Temple's bound for an excited level of BeHe₂H₂⁹⁺ as a piece of the body-centred cubic lattice

Nuclei 1–5, of charges 2, 4, 1, 1, 2, are fixed at (0,0,1), (0,2,1), (1,1,0), (1,1,2) and (2,2,1), in units of 1/√3. An electron in ℝ³, at distances r₁, …, r₅ from them, has H = −½Δ − 2/r₁ − 4/r₂ − 1/r₃ − 1/r₄ − 2/r₅ in atomic units. We enclose the lowest level E that transforms like z under C₂v, about the centroid, from a trial function's mean ⟨H⟩ and variance σ².

Bounds are rounded outwards (lower ones down, upper ones up), and gaps come from the printed numbers. Each basis's ⟨H⟩ and Eckart's numerator are rounded up, and ρ and Eckart's denominator down.

The point group C₂v makes the sites within {1,5} and {3,4} equivalent. The distances, which the sums use unrounded, are
site | to 1 | to 2 | to 3 | to 4 | to 5 | others' charge/distance, summed
1 | 0 | 1.15 | 1 | 1 | 1.63 | 6.69
2 | 1.15 | 0 | 1 | 1 | 1.15 | 5.46
3 | 1 | 1 | 0 | 1.15 | 1 | 8.87

All trial functions below have E's symmetry. If ρ is at most the next level of that symmetry, then ⟨(H−E)(H−ρ)⟩ ≥ 0, so E ≥ ⟨H⟩ − σ²/(ρ − ⟨H⟩) once ⟨H⟩ < ρ. Birman–Schwinger with N Sturmian shells on each of the 5 sites and a bounded tail certifies these floors under the first three such levels:
N | lowest | second | third | time
2 | −8.66 | −7.51 | −6.63 | 40 ms
4 | −7.36 | −5.06 | −4.00 | 30 ms
6 | −7.31 | −4.92 | −3.90 | 50 ms
8 | −7.31 | −4.90 | −3.88 | 0.1 s
12 | −7.30 | −4.90 | −3.88 | 1.2 s
14 | −7.297 | −4.890 | −3.874 | 3.6 s
So take ρ = −4.89.

As a first trial function u, add up
9e^(−0.8rᵢ²) + 10e^(−4rᵢ²) + e^(−25rᵢ²) for i = 3, and its negative for i = 4.
With T = −½Δ and V = T − H, normalized u has ⟨T⟩ = 2.84, ⟨V⟩ = 9.49, ‖Tu‖² = 16.04, 2⟨Tu,Vu⟩ = 68.79 and ⟨V²⟩ = 100.15. So ⟨H⟩ is in [−6.65, −6.64] and σ² = ‖Hu‖² − ⟨H⟩² ≈ 16.04 − 68.79 + 100.15 − 44.21, from unrounded integrals, is at most 3.19, which gives E ≥ −6.65 − 3.19/1.75 ≥ −8.48.

Now give each site Gaussians with exponents 0.08×2.5ʲ, j = 0–32 for s, 0–16 for p, 0–7 for d and 2–5 for f, and keep their combinations of that symmetry; the interval integrals take 17 s. Temple uses the Ritz vector, and Lehmann's bound is Temple's maximized over the basis, which grows in j or in angular momentum, whichever gives the smaller σ². The split is the percentage of σ² within 0.04 of a site, from 0.04 to 0.4, and beyond 0.4 (uncertified).
basis | size | ⟨H⟩ | σ² ≤ | split | Temple | Lehmann | its gap/(−E)
s, j≤4 | 5 | −6.728 | 3.16 | 17/39/44 | −8.45 | −8.25 | 21%
sp, j≤4 | 25 | −7.256 | 1.69 | 25/59/16 | −7.98 | −7.85 | 8.1%
sp, j≤7 | 40 | −7.282 | 0.572 | 56/18/26 | −7.53 | −7.43 | 2.0%
sp, j≤11 | 60 | −7.2828 | 0.276 | 25/22/53 | −7.399 | −7.370 | 1.2%
spd, j≤11 | 108 | −7.2952 | 0.0688 | 86/4/10 | −7.324 | −7.306 | 0.15%
spd, j≤16 | 133 | −7.29521 | 0.0159 | 41/18/41 | −7.3019 | −7.3003 | 0.070%
spdf, j≤16 | 169 | −7.29550 | 0.00643 | 92/2/6 | −7.2982 | −7.2974 | 0.026%
spdf, j≤21 | 174 | −7.295500 | 0.00116 | 56/13/31 | −7.29599 | −7.29591 | 0.0056%
spdf, j≤26 | 179 | −7.295500 | 0.000609 | 16/25/59 | −7.29576 | −7.29570 | 0.0027%
spdf, j≤32 | 185 | −7.295500 | 0.000556 | 8/28/64 | −7.29574 | −7.29568 | 0.0025%
In the last row Temple's bound is 0.000556/2.41 ≈ 0.00023 under ⟨H⟩, and beats the Sturmian floor −7.297.

Raising the top exponent from 186265 to 1.8×10⁷ divides σ² by 5.5 and lifts Temple's bound by 0.0022, while the unrounded ⟨H⟩ moves by 1×10⁻⁹. In the row spd, j≤11, Lehmann's vector cuts Temple's error, measured from −7.295500, 2.7-fold although only 47% of it is the wanted state; 53% is the last row's second Ritz state, at −4.89.

Leaving out some of the 185 functions moves the two unrounded bounds as follows:
left out | ⟨H⟩ rises by | Lehmann falls by
j>11 | 1.2×10⁻⁶ | 0.0043
exponents up to 0.2 | 3.7×10⁻⁶ | 1.3×10⁻⁵
p | 0.035 | 0.066
d | 0.0052 | 0.037
f | 0.00029 | 0.0024
those on {1,5} | 0.0017 | 0.0087
those on {2} | 0.025 | 0.035
those on {3,4} | 0.038 | 0.056

The second level's floor from N = 2, −7.51, is under E itself and can't serve as ρ. With ρ = −5.06 from N = 4, Temple's last gap would be 0.00025 in place of 0.00023. Lehmann's method with two levels under ρ = −3.88 gives E ≥ −7.29562. Its floor for the second level of this symmetry, with the second Ritz value, puts that level in [−4.88853, −4.88808], which is [2.40697, 2.40754] above E. By Eckart's inequality, at most (⟨H⟩ − E)/(ρ − E) ≤ 0.00012/2.40 ≤ 5.0×10⁻⁵ of the last Ritz vector's squared norm lies outside the true state. Altogether −7.29562 ≤ E ≤ −7.2955.